A strict-correlation bound on the ground state of three electrons hopping on 9 sites of a triangular lattice

A finite lattice model has three spin-polarized electrons, at most one per site. Along two unit vectors at 60°, the sites are A (3,0), B (0,1), C (1,1), D (2,1), E (3,1), F (1,2), G (2,2), H (0,3), J (2,3):

       A
  B C D E
     F G
    H   J

The Coulomb pair energy 100/r is rounded to w = 100, 58, 50, 38, 33, 29 at squared distances r² = 1, 3, 4, 7, 9, 12. A uniform field, adding 5 per unit of the first coordinate, gives the rounded site energies v = A 15, B 0, C 5, D 10, E 15, F 5, G 10, H 0, J 10. With n_i counting the particles on site i, the Hamiltonian is Ĥ = T + Σ v_i n_i + W, where W is the total repulsion and T hops with amplitude −t = −50 along the bonds AD, AE, BC, CD, CF, DE, DF, DG, EG, FG, FH, GJ. E₀ is its lowest eigenvalue.

Bounds are rounded outwards (lower ones down, upper ones up). Gaps come from the printed numbers.

The pair energies are
   B   C   D   E   F   G   H   J
A 38  58 100 100  50  58  33  38
B    100  50  33  58  38  50  29
C        100  50 100  58  58  38
D            100 100 100  50  50
E                 58 100  38  58
F                    100 100  58
G                         58 100
H                             50

Upper bounds. Without hopping, the best configuration (list of occupied sites) is ABJ, with repulsion 38 + 38 + 29 = 105 and site energy 25, so E₀ ≤ 130. A trial vector from diagonalizing 84 states gives E₀ ≤ −81.36, with ⟨n⟩ = A 0.34, B 0.59, C 0.34, D 0.25, E 0.35, F 0.31, G 0.25, H 0.39, J 0.19 (rounding makes them total 3.01). Gaps are relative to the 211.36 that hopping gains.

Lower bounds. For any potential u, Ĥ = (T + Σ (v_i + u_i) n_i) + (W − Σ u_i n_i). The first part describes free fermions, and is at least the sum of its lowest filled levels, which are rounded down here. The second is classical, and is at least its minimum over the 84 configurations.
1. Take u = 0. The filled levels sum to −158.62 − 61.69 − 37.61 = −257.92. The classical minimum is 105, at ABJ. So E₀ ≥ −152.92 (gap 34%).
2. Take u = −v, which leaves bare hopping. The filled levels sum to −167.92 − 69.00 − 44.78 = −281.70. The classical minimum is 105 + 25 = 130, at ABJ. So E₀ ≥ −151.70 (gap 33%).
3. Take the mean field of the trial occupations, Σ_{j≠i} w_ij ⟨n_j⟩, rounded and shifted: u = (29, 0, 74, 95, 41, 83, 71, 18, 15). The filled levels sum to −90.99 − 26.48 − 6.93 = −124.40. The classical minimum is 174 − 174 = 0, at ACG. So E₀ ≥ −124.40 (gap 20%).
4. Maximize over u, which is Kohn–Sham theory with the strictly correlated functional, and round: u = (16, 0, 41, 59, 19, 60, 47, 16, 0). The filled levels sum to −115.67 − 38.43 − 17.01 = −171.11. The classical minimum is 146 − 76 = 70, at ABF (tied with ACG, AFJ, AGH, BDJ, BEF, CEH and CGH). So E₀ ≥ −101.11 (gap 9.3%).

Before u is rounded, mixtures of the free ground states and of the classical minima share one density, A 0.35, B 0.51, C 0.35, D 0.27, E 0.36, F 0.29, G 0.28, H 0.28, J 0.31 (uncertified). The determinant of the filled levels is itself a trial state, with energy at most −78.6. The gap of 19.75 has two sources: the trial vector lies 2.27 above step 4's sum of levels and 17.48 above its classical minimum. Eight of the vector's likeliest configurations are
configuration | repulsion W | Σu | W − Σu above its minimum | probability
BEF | 33 + 58 + 58 = 149 | 79 | 0 | 0.069
BEH | 33 + 50 + 38 = 121 | 35 | 16 | 0.066
ABF | 38 + 50 + 58 = 146 | 76 | 0 | 0.062
BDH | 50 + 50 + 50 = 150 | 75 | 5 | 0.058
CEH | 50 + 58 + 38 = 146 | 76 | 0 | 0.045
ABG | 38 + 58 + 38 = 134 | 63 | 1 | 0.044
ABH | 38 + 33 + 50 = 121 | 32 | 19 | 0.044
BGH | 38 + 50 + 58 = 146 | 63 | 13 | 0.038

Changing the hopping, with u optimized anew and each gap relative to that hopping's gain:
t | E₀ ≥, with u = 0 | E₀ ≥, best u | E₀ ≤ | gap
2 | 105.6 | 128.750 | 129.218 | 60%
5 | 93.3 | 122.54 | 124.92 | 47%
20 | 14.0 | 57.14 | 70.00 | 21%
50 | −153.0 | −101.11 | −81.36 | 9.3%
200 | −997.0 | −935.09 | −913.07 | 2.1%